# Finding the square that refutes an approximate density matrix: the out-of-plane π and unpaired electrons of C₃⁺ as a chain with spacing 1.35 Å and an angle of 160°

C₃⁺, as a chain with spacing 1.35 Å and an angle of 160°. We keep 3 electrons in 4 delocalized ROHF/cc-pVDZ orbitals of the doublet, named by their main parts, and freeze the other 14. Filled in the mean field: 1 = π(C1–C2–C3). Half filled: 2 = sp(C1). Empty: 3 = p(C3) − π*(C1–C2), 4 = p(C3) + π*(C1–C2).

H = Σ h_pq E_pq + ½ Σ (pq|rs) (E_pq E_rs − δ_qr E_ps), where E_pq = a†_p↑ a_q↑ + a†_p↓ a_q↓. It is defined by these rounded integrals, in units of 10 millihartree, with h_pq = h_qp and (pq|rs) = (qp|rs) = (rs|pq). Any others are zero.
h11 = −153, h22 = −169, h33 = −126, h44 = −106, h13 = 13, h14 = 2, h34 = 19
(11|11) = 44, (11|22) = 36, (11|33) = 36, (11|44) = 42, (22|22) = 69, (22|33) = 36, (22|44) = 34, (33|33) = 40, (33|44) = 39, (44|44) = 45
(12|12) = 2, (13|13) = 10, (14|14) = 9, (23|23) = 3, (24|24) = 2, (34|34) = 13
(11|13) = −1, (11|14) = −6, (11|34) = −4, (22|13) = −13, (22|14) = 4, (22|34) = −14, (33|14) = 3, (33|34) = 2, (44|13) = 2, (44|14) = −5, (44|34) = 1
(12|23) = −2, (12|24) = 1, (13|14) = −3, (13|34) = 10, (14|34) = 1, (23|24) = −3

Proved bounds are rounded outwards. Means, estimates and other approximate numbers below are rounded one at a time, so a list of them can miss its exact total in the last digit, and one that shows as zero may just be small.

Several common approximations to the lowest energy E of 3 electrons aren't the energy of any state, so they can fall below E. When one does, its one- and two-electron density matrices must give a negative mean to some operator that is really nonnegative. The aim is to find a simple one, a square |A|² = A†A, since the same squares are what a rigorous lower bound would need.

## A trial state

H is small enough to diagonalize numerically, so we use the ground state and its energy to choose a short trial state, allowing up to six configurations and 20 determinants in all. For an upper bound, mix these configurations, where |2↑00⟩ means a†_1↑ a†_1↓ a†_2↑ acting on the vacuum, and so on:
φ1 = |2↑00⟩
φ2 = |0↑20⟩
φ3 = |0↑↑↓⟩ − |0↑↓↑⟩
φ4 = |↑↓↑0⟩ − |↓↑↑0⟩
φ5 = |0↑02⟩
φ6 = |↑↑0↓⟩ + |↑↓0↑⟩ − 2|↓↑0↑⟩
The determinant |2↑00⟩ has the energy −2·153 − 169 + 44 + 2·36 − 2 = −361. By the Slater–Condon rules, the lower triangle of ⟨φi|H + 361|φj⟩ is
φ1: 0
φ2: 10, 49
φ3: −6, 17, 159
φ4: −3, 2, −20, 33
φ5: 9, 13, 15, −1, 91
φ6: 3, −30, −9, 12, −3, 291
Take ψ = 50 φ1 − 11 φ2 + 4 φ3 + 7 φ4 − 4 φ5 − 2 φ6. Then ⟨ψ|H + 361|ψ⟩ = −10754 and ⟨ψ|ψ⟩ = 2791, so E ≤ −361 − 10754/2791 ≤ −364.85.

## Three approximations

For each excited configuration φk, let v be its matrix element with φ1, d its diagonal element in the matrix above, and s = ⟨φk|φk⟩. Second-order (Epstein–Nesbet) perturbation theory gives it the amplitude −v/d and lowers the energy by v²/d. Treating the excitations as independent solves each 2 × 2 problem with φ1 exactly, which lowers the energy by √((d/2s)² + v²/s) − d/2s. The coupled electron pair approximation CEPA(0) keeps the couplings between the excitations, and solves Σ_l K_kl t_l = −v_k, with K the excited configurations' block of the matrix above. Each excitation then lowers the energy by −v t. We confine all three methods to these configurations, which we picked from the single and double excitations of φ1 in the ground state.

| configuration | v | d | s | second order | independent | CEPA(0) t | −v t |
| --- | --- | --- | --- | --- | --- | --- | --- |
| φ2 | 10 | 49 | 1 | 2.04 | 1.96 | −0.247 | 2.47 |
| φ3 | −6 | 159 | 2 | 0.23 | 0.23 | 0.091 | 0.55 |
| φ4 | −3 | 33 | 2 | 0.27 | 0.27 | 0.174 | 0.52 |
| φ5 | 9 | 91 | 1 | 0.89 | 0.88 | −0.078 | 0.70 |
| φ6 | 3 | 291 | 6 | 0.03 | 0.03 | −0.041 | 0.12 |

The energies are about −364.46 from second-order perturbation theory, −364.37 from independent excitations and −365.36 from CEPA(0). Diagonalizing gives E ≈ −364.94 (computed, not proved), so one of them is too low. Consider CEPA(0).

## Its density matrices

The linear equations make ⟨u|H − E₁|u⟩ stationary, for u = φ1 + Σ t φ and E₁ the energy of φ1, and its value is then Σ v t. So the method's energy is Σ w ⟨u|H|u⟩ for these unnormalized vectors u and weights w, with the amplitudes rounded:
u1 = φ1 − 0.247 φ2 + 0.091 φ3 + 0.174 φ4 − 0.078 φ5 − 0.041 φ6, with w = 1
u2 = φ1, with w = −0.154293
The last weight makes Σ w ⟨u|u⟩ = 1. With these rounded amplitudes, taking the means of all one- and two-electron operators by the same rule gives the energy −365.36 and the occupations (1.762, 1.000, 0.199, 0.039), after rounding. Only φ1 has a negative weight. So a square can be negative only if it is smaller on u1 than on φ1, for their lengths.

## The search

Let P_pp = a_p↓ a_p↑ and P_pq = a_q↓ a_p↑ + a_p↓ a_q↑ remove singlet pairs, let R_pq = (√2 a_q↑ a_p↑, a_q↓ a_p↑ + a_q↑ a_p↓, √2 a_q↓ a_p↓) remove a triplet pair, and let S_pq = ½ a_p† σ a_q, with σ the Pauli matrices. Write P12 for P_pq with p = 1 and q = 2, and so on, and sum a vector's square over its components. Squares of the P and R make up the D condition, those of their adjoints the Q condition, and those of the E and S the G condition. In each of the six types P, R, P†, R†, E and S, start from an operator A that annihilates φ1, and an operator B that takes φ1, or another configuration, to the same place as A takes an excited configuration. The mean of |A + cB|² is least at c = −⟨A†B⟩/⟨B†B⟩, where it is ⟨A†A⟩ − ⟨A†B⟩²/⟨B†B⟩. To find such pairs, compute these means for every A that annihilates φ1 and every B of its type that doesn't, apart from the E_pp and S_pp.

Of the 44 pairs with |⟨A†B⟩| > 0.02 and ⟨B†B⟩ > 0.1, the table has the eight with the largest ⟨A†B⟩²/⟨B†B⟩, taking at most two of each type.

| A | B | ⟨A†A⟩ | ⟨A†B⟩ | ⟨B†B⟩ | least mean |
| --- | --- | --- | --- | --- | --- |
| P23 | P12 | 0.09957 | 0.27115 | 0.98194 | 0.0247 |
| P33 | P11 | 0.0610 | −0.2470 | 0.8457 | −0.0111 |
| R23 | R12 | 0.2987 | 0.5108 | 2.5422 | 0.1961 |
| P11† | P33† | 0.0837 | −0.2470 | 0.8619 | 0.0129 |
| P12† | P23† | 0.2199 | 0.3910 | 0.9004 | 0.0501 |
| E12 | E32 | 0.2199 | 0.3910 | 0.9004 | 0.0501 |
| E13 | E31 | 0.16886 | −0.49400 | 1.73178 | 0.0279 |
| S13 | S31 | 0.12664 | 0.37050 | 1.29883 | 0.0210 |

An operator can take part in several excitations, and then it needs a partner for each. So in each type, take up to ten operators from the leading pairs, and try every set of two to four of them that has an A and a B and is connected by means above 0.02 in size. The best set is the one whose matrix of means ⟨X†Y⟩ has the lowest eigenvalue, after a penalty for each extra operator. Of the 142 sets tried, here is the best in each type, unless it has only two operators, with the lower triangle of its matrix of means.

For removing a singlet pair:
P33: 0.0610
P13: 0.0430, 0.0303
P34: −0.0450, −0.0317, 0.0331
P11: −0.2470, −0.1740, 0.1820, 0.8457
Before rounding, its lowest eigenvalue is about −0.0194.

For removing a triplet pair:
R23: 0.2987
R24: −0.1315, 0.0633
R12: 0.5108, −0.2364, 2.5422
Before rounding, its lowest eigenvalue is about 0.0044.

For adding a singlet pair:
P11†: 0.0837
P33†: −0.2470, 0.8619
P44†: −0.0780, 0.0193, 0.9673
P34†: 0.1820, 0.0356, 0.0664, 1.7952
Before rounding, its lowest eigenvalue is about −0.0130.

For adding a triplet pair:
R13†: 0.2073
R14†: 0.2203, 0.6024
R34†: 0.2927, 0.3595, 5.2862
Before rounding, its lowest eigenvalue is about 0.1060.

For moving an electron:
E13: 0.1689
E14: −0.0806, 0.0439
E31: −0.4940, 0.1820, 1.7318
Before rounding, its lowest eigenvalue is about −0.0023.

For moving an electron with a spin matrix:
S14: 0.0228
S31: −0.1365, 1.2988
S41: 0.1170, 0.0107, 1.3152
Before rounding, its lowest eigenvalue is about −0.0021.

## A negative square

Among the best sets of each type, the most negative eigenvalue is about −0.0194, and comes from removing a singlet pair. Rounding its eigenvector gives the square
|P33 + 0.7 P13 − 0.74 P34 + 0.58 P11|²
Its matrix elements ⟨u|·|u⟩ in u1 and u2 are about 0.005855 and 0.336400. With their weights these add up to about −0.04605, and exact arithmetic confirms that the sum is negative. In ψ, which is a real state, the same square has the mean 0.01847.

## Result

So it is proved that no state, pure or mixed, has these density matrices: they break the D condition. The lowest eigenvalues of the whole D, Q and G matrices, in these operators, are about −0.0222, −0.0181 and −0.0336. Imposing all three conditions and minimizing gives a lower bound of about −365.32 (computed, not proved), which rules out the approximate energy too, by 0.04.

# The same method for 4 electrons in 5 orbitals of BCl at 2.50 Å

BCl, with its nuclei 2.50 Å apart along z. We keep 4 electrons in 5 delocalized RHF/cc-pVDZ orbitals, named by their main parts, and freeze the other 18. Filled in the mean field: 1 = σ(B–Cl) + s(B), 2 = σ(B–Cl) − s(B). Empty: 3 = px(B), 4 = py(B), 5 = σ*(B–Cl).

H = Σ h_pq E_pq + ½ Σ (pq|rs) (E_pq E_rs − δ_qr E_ps), where E_pq = a†_p↑ a_q↑ + a†_p↓ a_q↓. It is defined by these rounded integrals, in units of 10 millihartree, with h_pq = h_qp and (pq|rs) = (qp|rs) = (rs|pq). Any others are zero.
h11 = −166, h22 = −144, h33 = −136, h44 = −136, h55 = −132, h12 = −1, h15 = −11, h25 = −3
(11|11) = 42, (11|22) = 36, (11|33) = 41, (11|44) = 41, (11|55) = 41, (22|22) = 38, (22|33) = 32, (22|44) = 32, (22|55) = 36, (33|33) = 47, (33|44) = 43, (33|55) = 40, (44|44) = 47, (44|55) = 40, (55|55) = 43
(12|12) = 11, (13|13) = 7, (14|14) = 7, (15|15) = 8, (23|23) = 3, (24|24) = 3, (25|25) = 9, (34|34) = 2, (35|35) = 2, (45|45) = 2
(11|12) = −2, (11|15) = 5, (11|25) = 3, (22|12) = 3, (22|15) = −1, (22|25) = −2, (33|12) = −8, (33|15) = 5, (33|25) = 6, (44|12) = −8, (44|15) = 5, (44|25) = 6, (55|12) = −2, (55|15) = 5, (55|25) = 3
(12|25) = −9, (13|23) = −4, (13|35) = 2, (14|24) = −4, (14|45) = 2, (15|25) = 1

Several common approximations to the lowest energy E of 4 electrons aren't the energy of any state, so they can fall below E.

## A trial state

H is small enough to diagonalize numerically, so we use the ground state and its energy to choose a short trial state, allowing up to six configurations and 20 determinants in all. For an upper bound, mix these configurations, where |↑↓200⟩ means a†_1↑ a†_2↓ a†_3↑ a†_3↓ acting on the vacuum, and so on:
φ1 = |22000⟩
φ2 = |20002⟩
φ3 = |02200⟩ + |02020⟩
φ4 = |↑↓200⟩ − |↓↑200⟩ + |↑↓020⟩ − |↓↑020⟩
φ5 = |20200⟩ + |20020⟩
φ6 = |02002⟩
The determinant |22000⟩ has the energy −2·166 − 2·144 + 42 + 38 + 4·36 − 2·11 = −418. By the Slater–Condon rules, the lower triangle of ⟨φi|H + 418|φj⟩ is
φ1: 0
φ2: 9, 55
φ3: 14, 0, 134
φ4: 16, 0, −40, 272
φ5: 6, 4, 22, −60, 110
φ6: 8, 11, 4, 0, 0, 73
Take ψ = 100 φ1 − 13 φ2 − 11 φ3 − 8 φ4 − 7 φ5 − 8 φ6. Then ⟨ψ|H + 418|ψ⟩ = −54673 and ⟨ψ|ψ⟩ = 10829, so E ≤ −418 − 54673/10829 ≤ −423.04.

## Three approximations

| configuration | v | d | s | second order | independent | CEPA(0) t | −v t |
| --- | --- | --- | --- | --- | --- | --- | --- |
| φ2 | 9 | 55 | 1 | 1.473 | 1.435 | −0.1417 | 1.275 |
| φ3 | 14 | 134 | 2 | 1.463 | 1.432 | −0.1172 | 1.641 |
| φ4 | 16 | 272 | 4 | 0.941 | 0.928 | −0.093 | 1.488 |
| φ5 | 6 | 110 | 2 | 0.327 | 0.325 | −0.0767 | 0.460 |
| φ6 | 8 | 73 | 1 | 0.877 | 0.866 | −0.08182 | 0.655 |

The energies are about −423.08 from second-order perturbation theory, −422.99 from independent excitations and −423.52 from CEPA(0). Diagonalizing gives E ≈ −423.22 (computed, not proved), so one of them is too low. Consider CEPA(0).

## Its density matrices

The linear equations make ⟨u|H − E₁|u⟩ stationary, for u = φ1 + Σ t φ and E₁ the energy of φ1, and its value is then Σ v t. So the method's energy is Σ w ⟨u|H|u⟩ for these unnormalized vectors u and weights w, with the amplitudes rounded:
u1 = φ1 − 0.142 φ2 − 0.117 φ3 − 0.093 φ4 − 0.077 φ5 − 0.082 φ6, with w = 1
u2 = φ1, with w = −0.10072
With these rounded amplitudes, taking the means of all one- and two-electron operators by the same rule gives the energy −423.52 and the occupations (1.897, 1.901, 0.074, 0.074, 0.054), after rounding. Only φ1 has a negative weight. So a square can be negative only if it is smaller on u1 than on φ1, for their lengths.

## The search

Of the 36 pairs with |⟨A†B⟩| > 0.02 and ⟨B†B⟩ > 0.1, the table has the eight with the largest ⟨A†B⟩²/⟨B†B⟩, taking at most two of each type.

| A | B | ⟨A†A⟩ | ⟨A†B⟩ | ⟨B†B⟩ | least mean |
| --- | --- | --- | --- | --- | --- |
| P33 | P12 | 0.0369 | 0.1860 | 1.8678 | 0.0184 |
| P55 | P22 | 0.0269 | −0.1420 | 0.9334 | 0.0053 |
| P12† | P33† | 0.0692 | 0.1860 | 0.9631 | 0.0333 |
| P12† | P44† | 0.0692 | 0.1860 | 0.9631 | 0.0333 |
| E13 | E31 | 0.0447 | −0.2340 | 1.8680 | 0.0154 |
| E25 | E52 | 0.0403 | −0.2840 | 1.8879 | −0.0024 |
| S13 | S31 | 0.0335 | 0.1755 | 1.4010 | 0.0115 |
| S25 | S52 | 0.0302 | 0.2130 | 1.4159 | −0.0018 |

Of the 120 sets tried, here is the best in each type, unless it has only two operators, with the lower triangle of its matrix of means.

For removing a singlet pair:
P33: 0.0369
P11: −0.1170, 0.9313
P22: −0.0770, 0.0297, 0.9334
P12: 0.1860, 0.0286, 0.0435, 1.8678
Before rounding, its lowest eigenvalue is about −0.0034.

For adding a singlet pair:
P22†: 0.0320
P12†: −0.0286, 0.0692
P55†: −0.1420, 0.0000, 0.9731
Before rounding, its lowest eigenvalue is about −0.0005.

For moving an electron:
E13: 0.0447
E23: −0.0361, 0.0292
E31: −0.2340, 0.1860, 1.8680
E32: 0.1860, −0.1540, 0.0361, 1.8567
Before rounding, its lowest eigenvalue is about −0.0066.

For moving an electron with a spin matrix:
S13: 0.0335
S23: −0.0271, 0.0219
S31: 0.1755, −0.1395, 1.4010
S32: −0.1395, 0.1155, 0.0271, 1.3925
Before rounding, its lowest eigenvalue is about −0.0050.

## A negative square

Among the best sets of each type, the most negative eigenvalue is about −0.0066, and comes from moving an electron. Rounding its eigenvector gives the square
|E13 − 0.81 E23 + 0.21 E31 − 0.17 E32|²
Its matrix elements ⟨u|·|u⟩ in u1 and u2 are about 0.0032202 and 0.1460000. With their weights these add up to about −0.01148, and exact arithmetic confirms that the sum is negative. In ψ, which is a real state, the same square has the mean 0.00606.

## Result

So it is proved that no state, pure or mixed, has these density matrices: they break the G condition. The lowest eigenvalues of the whole D, Q and G matrices, in these operators, are about −0.0072, −0.0009 and −0.0066. Imposing all three conditions and minimizing gives a lower bound of about −423.62 (computed, not proved), which is 0.10 below the approximate energy. So these squares rule out the method's density matrices, but this bound doesn't rule out its energy.

# The same method for 8 electrons in 6 orbitals of the nitronium ion

The nitronium ion (NO₂⁺, SMILES O=[N+]=O, with its heavy atoms numbered from the left). It lies along z. Bond lengths in Å: O1–N, N–O3 1.09. We keep 8 electrons in 6 localized RHF/def2-SVP orbitals, and freeze the other 14. Filled in the mean field: 1 = σ(N–O3), 2 = πx(O1–N), 3 = πy(O1–N), 4 = πy(N–O3). Empty: 5 = πy*(O1–N–O3), 6 = σ*(N–O3). Only the repulsion integrals that round to at least 20 millihartree in size are kept, and the mean field of the others is included in h.

H = Σ h_pq E_pq + ½ Σ (pq|rs) (E_pq E_rs − δ_qr E_ps), where E_pq = a†_p↑ a_q↑ + a†_p↓ a_q↓. It is defined by these rounded integrals, in units of 10 millihartree, with h_pq = h_qp and (pq|rs) = (qp|rs) = (rs|pq). Any others are zero.
h11 = −587, h22 = −443, h33 = −442, h44 = −440, h55 = −415, h66 = −388, h16 = −9, h34 = −23, h35 = 18, h45 = 23
(11|11) = 98, (11|22) = 39, (11|33) = 39, (11|44) = 70, (11|55) = 59, (11|66) = 87, (22|22) = 68, (22|33) = 62, (22|44) = 33, (22|55) = 49, (22|66) = 39, (33|33) = 68, (33|44) = 34, (33|55) = 52, (33|66) = 39, (44|44) = 68, (44|55) = 52, (44|66) = 69, (55|55) = 58, (55|66) = 59, (66|66) = 85
(14|14) = 9, (15|15) = 3, (16|16) = 20, (23|23) = 3, (34|34) = 3, (35|35) = 14, (45|45) = 14, (46|46) = 4, (56|56) = 4
(11|16) = −2, (11|34) = 4, (11|35) = −14, (11|45) = 2, (22|16) = 7, (22|35) = 9, (22|45) = −10, (33|16) = 7, (33|35) = 10, (33|45) = −11, (44|16) = −8, (44|35) = −11, (44|45) = 10, (55|16) = 4, (55|34) = 3, (55|35) = −5, (55|45) = −5, (66|16) = −5, (66|34) = 3, (66|35) = −13, (66|45) = 5
(14|36) = 2, (14|46) = −2, (14|56) = −5, (15|46) = −3, (15|56) = 2, (16|34) = 4, (16|35) = −2, (16|45) = −13, (34|35) = −4, (34|45) = −4, (36|56) = −2

Several common approximations to the lowest energy E of 8 electrons aren't the energy of any state, so they can fall below E.

## A trial state

H is small enough to diagonalize numerically, so we use the ground state and its energy to choose a short trial state, allowing up to six configurations and 20 determinants in all. For an upper bound, mix these configurations, where |↑2220↓⟩ means a†_1↑ a†_2↑ a†_2↓ a†_3↑ a†_3↓ a†_4↑ a†_4↓ a†_6↓ acting on the vacuum, and so on:
φ1 = |222200⟩
φ2 = |↑22↑↓↓⟩ − 2|↑22↓↑↓⟩ + |↑22↓↓↑⟩ + |↓22↑↑↓⟩ − 2|↓22↑↓↑⟩ + |↓22↓↑↑⟩
φ3 = |220220⟩
φ4 = |222020⟩
φ5 = |022202⟩
φ6 = |↑2220↓⟩ − |↓2220↑⟩
The determinant |222200⟩ has the energy −2·587 − 2·443 − 2·442 − 2·440 + 98 + 68 + 68 + 68 + 4·39 + 4·39 + 4·70 + 4·62 + 4·33 + 4·34 − 2·9 − 2·3 − 2·3 = −2444. By the Slater–Condon rules, the lower triangle of ⟨φi|H + 2444|φj⟩ is
φ1: 0
φ2: −78, 3186
φ3: 14, 0, 122
φ4: 14, −48, 3, 122
φ5: 20, −48, 0, 0, 391
φ6: 6, 12, 0, 0, 0, 422
Take ψ = 500 φ1 + 11 φ2 − 54 φ3 − 49 φ4 − 24 φ5 − 7 φ6. Then ⟨ψ|H + 2444|ψ⟩ = −1450810 and ⟨ψ|ψ⟩ = 257443, so E ≤ −2444 − 1450810/257443 ≤ −2449.63.

## Three approximations

| configuration | v | d | s | second order | independent | CEPA(0) t | −v t |
| --- | --- | --- | --- | --- | --- | --- | --- |
| φ2 | −78 | 3186 | 12 | 1.910 | 1.896 | 0.02225 | 1.736 |
| φ3 | 14 | 122 | 1 | 1.607 | 1.586 | −0.1122 | 1.571 |
| φ4 | 14 | 122 | 1 | 1.607 | 1.586 | −0.1032 | 1.445 |
| φ5 | 20 | 391 | 1 | 1.023 | 1.020 | −0.0484 | 0.968 |
| φ6 | 6 | 422 | 2 | 0.085 | 0.085 | −0.0149 | 0.089 |

The energies are about −2450.23 from second-order perturbation theory, −2450.17 from independent excitations and −2449.81 from CEPA(0). Diagonalizing gives E ≈ −2450.14 (computed, not proved), so two of them are too low. Consider second-order perturbation theory.

## Its density matrices

For u = φ1 + t φk, and E₁ the energy of φ1, ⟨u|H − E₁|u⟩ is 2tv + t²d, which is −v²/d at t = −v/d. So the method's energy is Σ w ⟨u|H|u⟩ for these unnormalized vectors u and weights w, with the amplitudes rounded:
u1 = φ1 + 0.024 φ2, with w = 1
u2 = φ1 − 0.115 φ3, with w = 1
u3 = φ1 − 0.115 φ4, with w = 1
u4 = φ1 − 0.051 φ5, with w = 1
u5 = φ1 − 0.014 φ6, with w = 1
u6 = φ1, with w = −4.036355
With these rounded amplitudes, taking the means of all one- and two-electron operators by the same rule gives the energy −2450.23 and the occupations (1.987, 2.000, 1.974, 1.967, 0.060, 0.013), after rounding. Only φ1 has a negative weight. So a square can be negative only if it is smaller on the other vectors, taken together, than on φ1, for their lengths.

## The search

Of the 40 pairs with |⟨A†B⟩| > 0.02 and ⟨B†B⟩ > 0.1, the table has the eight with the largest ⟨A†B⟩²/⟨B†B⟩, taking at most two of each type.

| A | B | ⟨A†A⟩ | ⟨A†B⟩ | ⟨B†B⟩ | least mean |
| --- | --- | --- | --- | --- | --- |
| P55 | P33 | 0.02645 | −0.11500 | 0.98677 | 0.0130 |
| P55 | P44 | 0.0265 | −0.1150 | 0.9799 | 0.0130 |
| P33† | P55† | 0.0132 | −0.1150 | 0.9666 | −0.0005 |
| P44† | P55† | 0.0132 | −0.1150 | 0.9666 | −0.0005 |
| E35 | E53 | 0.0265 | −0.2300 | 1.9402 | −0.0008 |
| E45 | E54 | 0.0368 | −0.2300 | 1.9436 | 0.0096 |
| S35 | S53 | 0.0198 | 0.1725 | 1.4551 | −0.0006 |
| S45 | S54 | 0.0207 | 0.1725 | 1.4508 | 0.0002 |

Of the 49 sets tried, here is the best in each type, unless it has only two operators, with the lower triangle of its matrix of means.

For removing a singlet pair:
P55: 0.0265
P33: −0.1150, 0.9868
P44: −0.1150, 0.0000, 0.9799
Before rounding, its lowest eigenvalue is about −0.0004.

For removing a triplet pair:
R46: 0.0306
R56: 0.0000, 0.0035
R14: 0.0840, −0.1440, 5.8659
Before rounding, its lowest eigenvalue is about −0.0002.

For adding a singlet pair:
P33†: 0.0132
P44†: 0.0000, 0.0132
P55†: −0.1150, −0.1150, 0.9666
Before rounding, its lowest eigenvalue is about −0.0138.

For adding a triplet pair:
R14†: 0.0035
R15†: 0.0000, 0.0306
R56†: −0.1440, −0.0840, 5.7865
Before rounding, its lowest eigenvalue is about −0.0003.

For moving an electron:
E16: 0.0164
E45: 0.0000, 0.0368
E54: 0.1440, −0.2300, 1.9436
E61: −0.1020, 0.1440, 0.0000, 1.9913
Before rounding, its lowest eigenvalue is about −0.0240.

For moving an electron with a spin matrix:
S16: 0.0048
S45: 0.0000, 0.0207
S54: −0.0360, 0.1725, 1.4508
S61: 0.0765, −0.0360, 0.0000, 1.4860
Before rounding, its lowest eigenvalue is about −0.0064.

## A negative square

Among the best sets of each type, the most negative eigenvalue is about −0.0240, and comes from moving an electron. Rounding its eigenvector gives the square
|−0.98 E16 + E45 + 0.19 E54 − 0.12 E61|²
Its matrix elements ⟨u|·|u⟩ in u1, u2, u3, u4, u5 and u6 are about 0.033663, 0.101381, 0.040431, 0.082193, 0.101793 and 0.101000. With their weights these add up to about −0.04821, and exact arithmetic confirms that the sum is negative. In ψ, which is a real state, the same square has the mean 0.00435.

## Result

So it is proved that no state, pure or mixed, has these density matrices: they break the G condition. The lowest eigenvalues of the whole D, Q and G matrices, in these operators, are about −0.0009, −0.0138 and −0.0246. Imposing all three conditions and minimizing gives a lower bound of about −2450.34 (computed, not proved), which is 0.11 below the approximate energy. So these squares rule out the method's density matrices, but this bound doesn't rule out its energy.